From DQG towards DQG+T1+T2, one inequality at a time: HMgO, (7e, 8o)

The model geometry is linear, with these bond lengths in Å: Mg–O 1.88; Mg–H 1.69. H is the Coulomb Hamiltonian of 7 electrons in the 8 natural orbitals of a ²B₁ CASSCF/def2-TZVP solution, with 7 inner orbitals (5 a₁, 1 b₁, 1 b₂) kept full. This finite model is defined by its integrals in double precision, and its lower bounds say nothing about the continuum.

Orbitals (C2v labels; main atomic weights; outer means beyond the valence shells):
1 (a₁): σ(Mg–O); O 2p 75%, Mg 3s 13%
2 (b₂): O 2pπ
3 (a₁): σ(Mg–H); H 1s 67%, Mg 3s 16%
4 (b₁): O 2pπ
5 (a₁): σ*(Mg–H); Mg 3s 55%, H 1s 26%
6 (b₂): outer O pπ
7 (a₁): partly outer σ
8 (b₁): outer O pπ

The determinant Φ with occupations |22210000⟩ and unpaired spins up lies at −275.0417 hartree. E is H's lowest doublet eigenvalue, in millihartree (mEh) from there, and −E will be called the correlation energy. Starting from the DQG lower bound, how much does each short violated inequality of type T1 or T2 buy?

Energy bounds are rounded outwards (lower ones down, upper ones up). The gaps and percentages that follow come from the printed numbers.

⟨H⟩ is linear in the one- and two-electron density matrices (the moments), so its minimum under conditions that every state obeys is a lower bound, here certified in interval arithmetic. The minimizing moments are called the optimum. With annihilators a, occupations n = a†a and their total N, ⟨B†B⟩ ≥ 0 for any linear combination B of monomials aa (D), a†a† (Q) or a†a (G). For aaa (T1) or a†aa (T2), the three-electron terms cancel in ⟨B†B + BB†⟩ ≥ 0. With S_z = S = 1/2, the sum rules are ⟨X(N↑ − 4)⟩ = ⟨X(N↓ − 3)⟩ = ⟨XS₊⟩ = 0 for X = 1 or a†a.

Full CI (588 ²B₁ functions) gives a state Ψ with the leading weights |22210000⟩ 0.955, |22012000⟩ 0.012, |20210200⟩ 0.0051, |11210110⟩ 0.0046, |21200101⟩ 0.0040, |22011010⟩ 0.0028 and occupations 1.977, 1.976, 1.965, 0.992, 0.038, 0.024, 0.020, 0.008. Another doublet lies only about 5.9 mEh higher, so an optimum may resemble a mixture of states more than Ψ. Ψ proves E ≤ −89.1086 and is numerically exact, so a lower bound's gap to that is its own slack. DQG gives E ≥ −95.22, a gap of 6.9% of the correlation energy, and DQG+T1+T2 gives E ≥ −89.3068 (0.22%, in 7.7 s). Each step below finds a few monomials that expose a violation in the last optimum, imposes the condition on all their combinations (a small block of its matrix), and minimizes again. Progress is given as a share of the way from DQG to DQG+T1+T2. Moments are uncertified, and those of the DQG optimum include the occupations 1.972, 1.684, 1.959, 1.285, 0.042, 0.022, 0.021, 0.015.

Step 1. The optimum violates T1 on orbitals 2, 4 [O 2pπ] and 6 [outer O pπ]. Take B₁ = a₆↓a₆↑a₄↓ and B₂ = a₄↓a₂↓a₂↑ (braces are anticommutators).
rounded mean of | Ψ | DQG
{B₁†, B₁} = n₄↓n₆↑n₆↓ + (1−n₄↓)(1−n₆↑)(1−n₆↓) = 1 − n₄↓ − n₆↑ − n₆↓ + n₄↓n₆↑ + n₄↓n₆↓ + n₆↑n₆↓ | 0.981 | 0.699
{B₂†, B₂} = n₂↑n₂↓n₄↓ + (1−n₂↑)(1−n₂↓)(1−n₄↓) | 0.006 | 0.001
{B₁†, B₂} = [n₄↓ + (1−n₄↓)]a†₆↑a†₆↓a₂↓a₂↑ = a†₆↑a†₆↓a₂↓a₂↑ | −0.073 | −0.061
In the last column the cross term's size exceeds the Cauchy–Schwarz limit √(0.699×0.001) = 0.026. For B = B₁ + 8B₂, ⟨B†B + BB†⟩ = 0.699 + 64×0.001 − 16×0.061 = −0.213, against 0.197 in Ψ. Then E ≥ −95.07, up by 0.15, and 2.5% of the way.

Step 2. The optimum violates T1 on orbitals 1 [σ(Mg–O)] and 2, 4 [O 2pπ]. For B = a₄↓a₂↓a₁↓, {B†, B} = n₁↓n₂↓n₄↓ + (1−n₁↓)(1−n₂↓)(1−n₄↓) = 1 − n₁↓ − n₂↓ − n₄↓ + n₁↓n₂↓ + n₁↓n₄↓ + n₂↓n₄↓ has the mean 0.001 in Ψ, but −0.003 in that optimum. Then E ≥ −95.03, up by 0.04, and 3.2% of the way.

Step 3. The optimum violates T1 on orbitals 1 [σ(Mg–O)], 2 [O 2pπ], 3 [σ(Mg–H)] and 4 [O 2pπ]. Take B₁ = a₄↓a₃↓a₂↓ and B₂ = a₄↓a₂↓a₁↓.
rounded mean of | Ψ | after step 2
{B₁†, B₁} = n₂↓n₃↓n₄↓ + (1−n₂↓)(1−n₃↓)(1−n₄↓) = 1 − n₂↓ − n₃↓ − n₄↓ + n₂↓n₃↓ + n₂↓n₄↓ + n₃↓n₄↓ | 0.0008 | 0.0004
{B₂†, B₂} = n₁↓n₂↓n₄↓ + (1−n₁↓)(1−n₂↓)(1−n₄↓) | 0.0014 | 0.0000
{B₁†, B₂} = −[n₂↓n₄↓ − (1−n₂↓)(1−n₄↓)]a†₃↓a₁↓ = (1 − n₂↓ − n₄↓)a†₃↓a₁↓ | 0.0003 | −0.0035
In the last column B₂ has a mean square of about zero, which by Cauchy–Schwarz leaves no room for such a cross term. For B = B₁ + B₂, ⟨B†B + BB†⟩ = 0.0004 + 0.0000 − 2×0.0035 = −0.0066, against 0.0028 in Ψ. Then E ≥ −94.94, up by 0.09, and 4.7% of the way.

Step 4. The optimum violates T2 on orbitals 1 [σ(Mg–O)], 3 [σ(Mg–H)], 4 [O 2pπ] and 5 [σ*(Mg–H)]. Take B₁ = a†₄↓a₅↑a₁↑ and B₂ = a†₄↓a₅↑a₃↑.
rounded mean of | Ψ | after step 3
{B₁†, B₁} = n₁↑(1−n₄↓)n₅↑ + (1−n₁↑)n₄↓(1−n₅↑) = n₄↓ − n₁↑n₄↓ + n₁↑n₅↑ − n₄↓n₅↑ | 0.0146 | 0.0054
{B₂†, B₂} = n₃↑(1−n₄↓)n₅↑ + (1−n₃↑)n₄↓(1−n₅↑) | 0.0042 | 0.0000
{B₁†, B₂} = [(1−n₄↓)n₅↑ − n₄↓(1−n₅↑)]a†₁↑a₃↑ = −(n₄↓ − n₅↑)a†₁↑a₃↑ | −0.0021 | −0.0045
In the last column B₂ has a mean square of about zero, which by Cauchy–Schwarz leaves no room for such a cross term. For B = B₁ + B₂, ⟨B†B + BB†⟩ = 0.0054 + 0.0000 − 2×0.0045 = −0.0036, against 0.0146 in Ψ. Then E ≥ −94.94, with no visible gain.

Step 5. The optimum violates T1 on orbitals 2 [O 2pπ], 3 [σ(Mg–H)] and 6 [outer O pπ]. For B = a₆↑a₃↓a₂↑, {B†, B} = n₂↑n₃↓n₆↑ + (1−n₂↑)(1−n₃↓)(1−n₆↑) = 1 − n₂↑ − n₃↓ − n₆↑ + n₂↑n₃↓ + n₂↑n₆↑ + n₃↓n₆↑ has the mean 0.0008 in Ψ, but −0.0016 in that optimum. Then E ≥ −94.93, up by 0.01, and 4.9% of the way.

Step 6. The optimum violates T1 on orbitals 4 [O 2pπ] and 8 [outer O pπ]. For B = a₈↑a₄↓a₄↑, {B†, B} = n₄↑n₄↓n₈↑ + (1−n₄↑)(1−n₄↓)(1−n₈↑) = 1 − n₄↑ − n₄↓ − n₈↑ + n₄↑n₄↓ + n₄↑n₈↑ + n₄↓n₈↑ has the mean 0.0004 in Ψ, but −0.0015 in that optimum. Then E ≥ −94.91, up by 0.02, and 5.2% of the way.

Step 7. The optimum violates T1 on orbitals 1 [σ(Mg–O)], 2 [O 2pπ], 3 [σ(Mg–H)] and 4 [O 2pπ]. Take B₁ = a₄↓a₃↑a₂↓ and B₂ = a₄↓a₂↓a₁↑.
rounded mean of | Ψ | after step 6
{B₁†, B₁} = n₂↓n₃↑n₄↓ + (1−n₂↓)(1−n₃↑)(1−n₄↓) = 1 − n₂↓ − n₃↑ − n₄↓ + n₂↓n₃↑ + n₂↓n₄↓ + n₃↑n₄↓ | 0.0010 | 0.0019
{B₂†, B₂} = n₁↑n₂↓n₄↓ + (1−n₁↑)(1−n₂↓)(1−n₄↓) | 0.0032 | 0.0009
{B₁†, B₂} = −[n₂↓n₄↓ − (1−n₂↓)(1−n₄↓)]a†₃↑a₁↑ = (1 − n₂↓ − n₄↓)a†₃↑a₁↑ | 0.0008 | −0.0030
In the last column the cross term's size exceeds the Cauchy–Schwarz limit √(0.0019×0.0009) = 0.0013. For B = B₁ + B₂, ⟨B†B + BB†⟩ = 0.0019 + 0.0009 − 2×0.0030 = −0.0032, against 0.0058 in Ψ. Then E ≥ −94.90, up by 0.01, and 5.4% of the way.

Step 8. The optimum violates T2 on orbitals 3 [σ(Mg–H)], 4 [O 2pπ] and 8 [outer O pπ]. Take B₁ = a†₃↓a₄↑a₃↑ and B₂ = a†₄↓a₈↑a₄↑.
rounded mean of | Ψ | after step 7
{B₁†, B₁} = n₃↑(1−n₃↓)n₄↑ + (1−n₃↑)n₃↓(1−n₄↑) = n₃↓ − n₃↑n₃↓ + n₃↑n₄↑ − n₃↓n₄↑ | 0.0019 | 0.0021
{B₂†, B₂} = n₄↑(1−n₄↓)n₈↑ + (1−n₄↑)n₄↓(1−n₈↑) | 0.0009 | 0.0009
{B₁†, B₂} = −[n₄↑ + (1−n₄↑)]a†₃↑a†₄↓a₈↑a₃↓ = −a†₃↑a†₄↓a₈↑a₃↓ | 0.0001 | −0.0030
In the last column the cross term's size exceeds the Cauchy–Schwarz limit √(0.0021×0.0009) = 0.0014. For B = B₁ + B₂, ⟨B†B + BB†⟩ = 0.0021 + 0.0009 − 2×0.0030 = −0.0030, against 0.0030 in Ψ. Then E ≥ −94.90, with no visible gain.

Some later steps, taken in the same way:
step | type | the block's lowest eigenvalue | E ≥ | of the way | gap over −E
10 | T2 | −0.0030 | −94.83 | 6.6% | 6.4%
15 | T2 | −0.0020 | −94.80 | 7.1% | 6.4%
20 | T1 | −0.0010 | −94.73 | 8.3% | 6.3%
30 | T1 | −0.00099 | −94.65 | 9.6% | 6.2%
40 | T1 | −0.00042 | −94.55 | 11% | 6.1%

At step 10, withdrawing the block of step 1, 2, 3, 4, 5, 6, 7 or 8 would cost 0.03, under 0.01, 0.06, under 0.01, under 0.01, 0.01, under 0.01 or under 0.01 mEh. After step 40, the whole matrices still have an eigenvalue of −0.0040 in T1 and −0.0080 in T2.